LiH³⁺ at a bond length of 1.5, 2pσ state: a lower bound for an excited state, by cutting at its nodes

An electron moves around two fixed nuclei on the z axis: A, of charge 3, at z = −0.75, and B, of charge 1, at z = 0.75. Its distances are a from A and b from B. In atomic units, without the constant Coulomb energy between A and B,
  H = −∇²/2 + V, with V = −3/a − 1/b.
Use the prolate spheroidal coordinates λ = 2(a + b)/3 and μ = 2(a − b)/3, and let p = λ² − μ², so that λ ≥ 1, −1 ≤ μ ≤ 1 and V = 8μ/(3p) − 16λ/(3p). The eigenfunctions with angular momentum 0 about the axis can be taken to be a function of λ times a function of μ. E is the energy of the one with no nodes in λ and one node in μ, named here by its united-atom limit. Numerically, E ≈ −2.19043 (computed). The task is to prove E ≥ −2.192 without a basis set.

On functions of λ and μ, 1.125p(H + 2.192) acts as the sum of
  L = −(λ² − 1)∂²/∂λ² − 2λ∂/∂λ + 2.466λ² − 6λ and
  M = −(1 − μ²)∂²/∂μ² + 2μ∂/∂μ + 3μ − 2.466μ².
Let F be L's eigenvalue with no nodes, and G be M's with one node. If −2.192 is replaced by a higher energy, F + G falls, because p > 0, and it vanishes at E. So the claim is that F + G ≥ 0. Numerically F ≈ −1.42958 and G ≈ 1.43264, so the two lower bounds can afford to lose 0.00306 between them.

To bound an eigenvalue with n nodes, cut the range at any n points. Vanishing there is n conditions, so by the min–max principle the eigenvalue is at least the lowest of the pieces' own lowest eigenvalues, for functions that vanish at the cuts. Nothing is lost if the cuts are at the true nodes. By Barta's inequality, a piece's lowest eigenvalue is at least the infimum of w = Lφ/φ, or Mφ/φ, for any smooth φ that is positive inside it. Take φ to be exp(−S) times a factor that vanishes at the cuts, with separate coefficients in S on each piece. Each round works on one variable, and first tries moving its cuts, if any are free to move. If there are none, or that wins back too little of the loss, it adds a term instead. The terms to try are drawn at random from a short list, with some constants sized from the computed mean of λ. They are judged by the total over the pieces, since moving the cuts can share out a gain. Optimized values are only computed. The losses come from the printed numbers, as does the final percentage, which is rounded up.

λ needs no cut.
On λ ≥ 1, with φ = exp(−αλ),
  w = −α²(λ² − 1) + (2α − 6)λ + 2.466λ².
The best choice is α ≈ 1.12, for which inf w ≈ −1.663.

First cut μ at the node of the united atom's spherical harmonic, μ = 0.
On −1 ≤ μ ≤ 0, with φ = −μ exp(−αμ),
  w = 2α(1 − μ²)/μ + 2 − α²(1 − μ²) + (3 − 2α)μ − 2.466μ².
The best choice is α ≈ 0.000, for which inf w ≈ −3.5.
On 0 ≤ μ ≤ 1, with φ = μ exp(−αμ),
  w = 2α(1 − μ²)/μ + 2 − α²(1 − μ²) + (3 − 2α)μ − 2.466μ².
The best choice is α ≈ 0.012, for which inf w ≈ 2.5.

Round 1. The bounds lose 0.23 on F and 4.9 on G, so work on G. The lowest piece is −1 ≤ μ ≤ 0. A piece's level rises as it shrinks, so adjust the cut numerically, towards equal bounds. Rounded, the new cut is at μ = −0.54, and inf w on the pieces is 0.41 and 0.31.

Round 2. The bounds lose 0.23 on F and 1.1 on G, so work on G. An attempt to move the cut gains little. The piece whose bound is furthest below its own computed level is −0.54 ≤ μ ≤ 1, where the best S is about 0.763μ, for which w is 1.8, 2.2, 2.2, 1.5 and 0.7 at μ = −0.5, −0.1, 0.2, 0.6 and 0.9. Try another term in S:
  term | inf w on each piece
  ln(1 + μ²) | 0.69, 1.25
  μ⁴ | 0.71, 1.15
  ln(2 + μ) | 0.72, 1.38
  ln(2 − μ) | 0.75, 1.43
  μ⁶ | 0.68, 0.88
Keep ln(2 − μ), which has the highest total, so that S = αμ + β ln(2 − μ).

Round 3. The bounds lose 0.23 on F and 0.68 on G, so work on G. The lowest piece is −1 ≤ μ ≤ −0.54. A piece's level rises as it shrinks, so adjust the cut numerically, towards equal bounds. Rounded, the new cut is at μ = −0.58, and inf w on the pieces is 1.291 and 1.299.

Round 4. The bounds lose 0.23 on F and 0.14 on G, so work on F. The best S is about 1.12λ, for which w is −1.42, −1.66, −0.98, 7.49 and 51.89 at λ = 1.1, 1.5, 2.3, 4.3 and 8.2. Try another term in S:
  term | inf w
  ln(λ) | −1.4614
  ln(2 + λ) | −1.5045
  1/λ | −1.5017
  ln(1 + λ) | −1.4494
  λ² | not tried, as it would send w to −∞ for large λ
Keep ln(1 + λ), so that S = αλ + β ln(1 + λ).

Round 5. The bounds lose 0.020 on F and 0.14 on G, so work on G. An attempt to move the cut gains little. The piece whose bound is furthest below its own computed level is −0.58 ≤ μ ≤ 1, where the best S is about 1.417μ + 1.4 ln(2 − μ), for which w is 1.59, 1.64, 1.52, 1.31 and 1.47 at μ = −0.5, −0.2, 0.2, 0.6 and 0.9. Try another term in S:
  term | inf w on each piece
  μ² | 1.291, 1.438
  μ³ | 1.291, 1.390
  μ⁴ | 1.291, 1.407
  ln(1 + μ²) | 1.291, 1.428
Keep μ², which has the highest total, so that S = αμ + β ln(2 − μ) + γμ².

Round 6. The bounds lose 0.020 on F and 0.14 on G, so work on G. The lowest piece is −1 ≤ μ ≤ −0.58. A piece's level rises as it shrinks, so adjust the cut numerically, towards equal bounds. Rounded, the new cut is at μ = −0.5885, and inf w on the pieces is 1.4202 and 1.4196.

Round 7. The bounds lose 0.020 on F and 0.013 on G, so work on F. The best S is about 1.5703λ − 1.023 ln(1 + λ), for which w is −1.431, −1.449, −1.369, −0.899 and 0.320 at λ = 1.1, 1.5, 2.3, 4.3 and 8.2. Try another term in S:
  term | inf w
  λ³ | not tried, as it would send w to −∞ for large λ
  ln(2 + λ) | −1.43001
  1/(2 + λ) | −1.43140
  1/(1 + λ) | −1.42968
  λ² | not tried, as it would send w to −∞ for large λ
Keep 1/(1 + λ), so that S = αλ + β ln(1 + λ) + γ/(1 + λ).

Round 8. The bounds lose 0.00010 on F and 0.013 on G, so work on G. An attempt to move the cut gains little. The piece whose bound is furthest below its own computed level is −0.5885 ≤ μ ≤ 1, where the best S is about 0.8354μ + 0.28 ln(2 − μ) − 0.195μ², for which w is 2.110, 1.448, 1.428, 1.428 and 1.429 at μ = −0.5, −0.2, 0.2, 0.6 and 0.9. Try another term in S:
  term | inf w on each piece
  1/(2 − μ) | 1.4202, 1.4295
  1/(2 + μ) | 1.4202, 1.4284
  μ⁶ | 1.4202, 1.4298
  ln(1 + μ²) | 1.4202, 1.4240
Keep μ⁶, which has the highest total, so that S = αμ + β ln(2 − μ) + γμ² + δμ⁶.

Round 9. The bounds lose 0.00010 on F and 0.012 on G, so work on G. The lowest piece is −1 ≤ μ ≤ −0.5885. A piece's level rises as it shrinks, so adjust the cut numerically, towards equal bounds. Rounded, the new cut is at μ = −0.58904, and inf w on the pieces is 1.4286 and 1.4286.

Round 10. The bounds lose 0.00010 on F and 0.0040 on G, so work on G. An attempt to move the cut gains little. The piece whose bound is furthest below its own computed level is −0.58904 ≤ μ ≤ 1, where the best S is about 0.94342μ + 0.50662 ln(2 − μ) − 0.155μ² + 0.0092μ⁶, for which w is 1.7282, 1.4342, 1.4354, 1.4288 and 1.4314 at μ = −0.5, −0.2, 0.2, 0.6 and 0.9. Try another term in S:
  term | inf w on each piece
  1/(2 + μ) | 1.4286, 1.4314
  1/(2 − μ) | 1.4286, 1.4288
  μ⁴ | 1.4286, 1.4321
Keep μ⁴, which has the highest total, so that S = αμ + β ln(2 − μ) + γμ² + δμ⁶ + ημ⁴.

Round 11. The bounds lose 0.00010 on F and 0.0040 on G, so work on G. The lowest piece is −1 ≤ μ ≤ −0.58904. A piece's level rises as it shrinks, so adjust the cut numerically, towards equal bounds. Rounded, the new cut is at μ = −0.58923, and inf w on the pieces is 1.43157 and 1.43163.

The bounds are now about −1.42968 and 1.43157, whose sum is safely positive. So it is enough to prove F ≥ −1.431 and G ≥ 1.431. On each piece, try subsets of the terms, and keep the fewest that leave room for rounding. Round their coefficients one at a time, optimizing the rest again. With these rounded coefficients, each piece's inequality is one for a polynomial on an interval, and is proved by Bernstein subdivision:
  λ ≥ 1: φ = exp(−S) with S = 1.565λ − 0.876 ln(1 + λ) + 0.3/(1 + λ) gives w ≥ −1.431
  −1 ≤ μ ≤ −0.58923: φ = (−0.58923 − μ) exp(−S) with S = 1.651μ + 1.97 ln(2 − μ) − 0.01μ² gives w ≥ 1.431
  −0.58923 ≤ μ ≤ 1: φ = (0.58923 + μ) exp(−S) with S = 1.056μ + 0.735 ln(2 − μ) − 0.124μ² + 0.0085μ⁶ + 0.014μ⁴ gives w ≥ 1.431
Hence F + G ≥ 0, and E ≥ −2.192, which is within 0.072% of the computed E.